One proton and four neutrons in the 0g9/2 shell with a delta force: bounds on the lowest I = 3/2, T = 3/2 level

One proton and four neutrons occupy one j = 9/2 orbit, a finite basis of 20 states, as in the simplest model of ⁸⁵Nb on a ⁸⁰Zr core. In MeV,
H = −2 n₀ − 2.06 n₁ − 0.48 n₂ − 0.9 n₃ − 0.25 n₄ − 0.73 n₅ − 0.15 n₆ − 0.8 n₇ − 0.08 n₈ − 1.45 n₉,
where n_J counts the pairs of angular momentum J = 0, …, 9 (isospin 1 for even J, 0 for odd). The pair energies are those of an attractive contact force whose spin-triplet strength is 2 times its singlet strength, scaled and rounded. Bound E, the lowest of the seven levels with total spin I = 3/2 and isospin T = 3/2.

After allowing for any numerical error, bounds are rounded outwards (lower ones down, upper ones up), and the certificate's collected terms down. Gaps and percentages come from the printed numbers.

⟨H⟩ depends only on the mean n_J ≥ 0, so minimizing it under any conditions that every state obeys bounds E from below. There are 5·4/2 = 10 pairs, so E ≥ 10·(−2.06) = −20.6. Written as a sum over pairs, T² fixes Y = n₀ + n₂ + n₄ + n₆ + n₈ at T(T + 1)/2 + 3·5·3/8 = 15/2. Likewise I² fixes X = 2 n₁ + 6 n₂ + 12 n₃ + 20 n₄ + 30 n₅ + 42 n₆ + 56 n₇ + 72 n₈ + 90 n₉ at I(I + 1) + 5·3·j(j + 1) = 15/4 + 1485/4 = 375. These sum rules give −14.63, at n₀ = 65/12, n₈ = 25/12 and n₉ = 5/2.

The square of the rank-k multipole operator (k = 2, …, 9) can't be negative. Recoupled into pairs, it is G_k = 5 + 2 Σ R_k(J) n_J ≥ 0, with R_k(J) = −10(−1)^J{9/2 9/2 J; 9/2 9/2 k} (a 6j symbol). The isovector one (k ≥ 1) is G′_k = 15 + 2 (Σ_(J even) − 3 Σ_(J odd)) R_k(J) n_J ≥ 0. The SO(5) quasi-spin Casimir gives n₀ = [(5 − v)(21 − v)/4 + t(t + 1) − 15/4]/10 at seniority v and reduced isospin t. State counting allows (v, t) = (3, 3/2), (3, 1/2) and (5, 3/2), with n₀ = 9/10, 3/5 and 0, so n₀ ≤ 9/10.

Of these 18 inequalities the minimum violates seven. Each step imposes the violated one that raises the bound most. Only the closest runners-up are named, and bounds come from the unrounded minima.
1. Imposing n₀ ≤ 9/10 gives E ≥ −8.12, at n₀ = 9/10, n₁ = 5/2, n₂ ≈ 1.594 and n₈ ≈ 5.006. In its place, G₅ (which was −6.6) would give −10.96, G₇ (which was −5.9) would give −11.77 and G₃ (which was −6.4) would give −11.99.
2. G₃ = 5 − (6006 n₀ + 4550 n₁ + 2093 n₂ − 555 n₃ − 2429 n₄ − 2709 n₅ − 1120 n₆ + 1568 n₇ + 2940 n₈ − 1764 n₉)/3003 is −6.60 there. Imposing G₃ ≥ 0 gives E ≥ −7.89, at n₀ = 9/10, n₂ ≈ 4.78, n₆ ≈ 0.330, n₈ ≈ 1.49 and n₉ = 5/2. In its place, G′₉ (which was −0.81) would give −8.10 and G₅ (which was −0.23) would give −8.11.
3. G₉ = 5 − (92378 n₀ − 75582 n₁ + 50388 n₂ − 27132 n₃ + 11628 n₄ − 3876 n₅ + 969 n₆ − 171 n₇ + 19 n₈ − n₉)/46189 is −2.02 there. Imposing G₉ ≥ 0 gives E ≥ −7.82, at n₀ = 9/10, n₁ ≈ 0.4983, n₂ ≈ 3.654, n₆ ≈ 1.339, n₈ ≈ 1.607 and n₉ ≈ 2.002. In its place, G′₁ (which was −6.2) would give −7.83.
Now all 18 hold. For a certificate, subtract the conditions with rounded multipliers, collect terms, and give all 10 pairs the lowest coefficient:
H ≥ H − 1.351 (9/10 − n₀) − 0.07702 G₃ − 0.03697 G₉ − 1.595 (Y − 15/2) − 0.005779 (X − 375)
≥ 12.3437 − 2.0161 n₀ − 2.0154 n₁ − 2.0157 n₂ − 1.0053 n₃ − 2.0136 n₄ − 0.9760 n₅ − 2.0157 n₆ − 1.0836 n₇ − 2.0157 n₈ − 2.0154 n₉
≥ 12.3437 − 10·2.0161 ≥ −7.82.
Leaving out one group at a time, the linear program falls to −9.54 without seniority and to −8.10 without the odd-rank G_k, and can spare the G′_k or the even-rank G_k.

Trial states in this sector bound E from above. One of greatest G₂, with n_J ≈ 0.23, 0.26, 1.95, 0.83, 1.95, 0.36, 1.05, 0.07, 2.32, 0.98, gives E ≤ −5.25. The best I = 3/2, T = 3/2 vector in 142 determinants (50 ms), with n_J ≈ 0.85, 0.08, 0.57, 0.66, 2.58, 0.52, 1.93, 0.29, 1.59, 0.94, gives E ≤ −5.76. The best vector's excess of 2.06 MeV over −7.82 comes from the certificate's terms (multiplier times value in the unrounded state), led by 1.0108·0.662 for n₃ (32%), 1.0401·0.524 for n₅ (26%), 0.07702·5.04 for G₃ (19%), 0.9325·0.291 for n₇ (13%) and 0.03697·2.57 for G₉ (5%).

For O of the form a†a†a† (T1) or a†a†a (T2), the three-body terms of O†O + OO† ≥ 0 cancel, which leaves 49 matrix conditions on the n_J, of size ≤ 10. Step 3 violates ten, above all T2 at rank 15/2 and isospin 1/2. That one implies −41 n₀ + 41 n₁ − 45 n₂ + 43 n₃ + 72 n₄ + 45 n₅ + 18 n₆ + 21 n₇ + 2 n₈ + 35 n₉ ≥ 0, where step 3 has −84, and this cut alone gives −7.80. With all 49, a minimum (uncertified) has n_J ≈ 0.90, 0.76, 2.62, 0.00, 1.12, 0.00, 0.91, 0.00, 1.96, 1.74.
conditions | E ≥ | gap | time
sum rules | −14.63 | 647% | <1 ms
linear program | −7.82 | 150% | 2 ms
+ T1 | −7.82 | 150% | 30 ms
+ T2 | −7.72 | 143% | 70 ms
Gaps to the upper bound are shares of the 1.37 MeV of binding below −4.39, the mean energy of all T = 3/2 states. So −7.72 ≤ E ≤ −5.76 MeV, with the lower bound from the T2 row, whose own certificate isn't printed.

Adding ⟨H⟩ ≤ −5.76 and extremizing each n_J encloses its mean in the true lowest state.
J | linear program | + T1, T2
0 | 0.00 to 0.90 | 0.00 to 0.90
1 | 0.00 to 2.48 | 0.00 to 1.88
2 | 0.00 to 5.16 | 0.00 to 3.86
3 | 0.00 to 1.96 | 0.00 to 1.85
4 | 0.00 to 6.43 | 0.00 to 5.31
5 | 0.00 to 1.98 | 0.00 to 1.73
6 | 0.00 to 7.30 | 0.00 to 6.18
7 | 0.00 to 2.20 | 0.00 to 2.06
8 | 0.00 to 4.27 | 0.00 to 3.74
9 | 0.00 to 2.07 | 0.00 to 1.82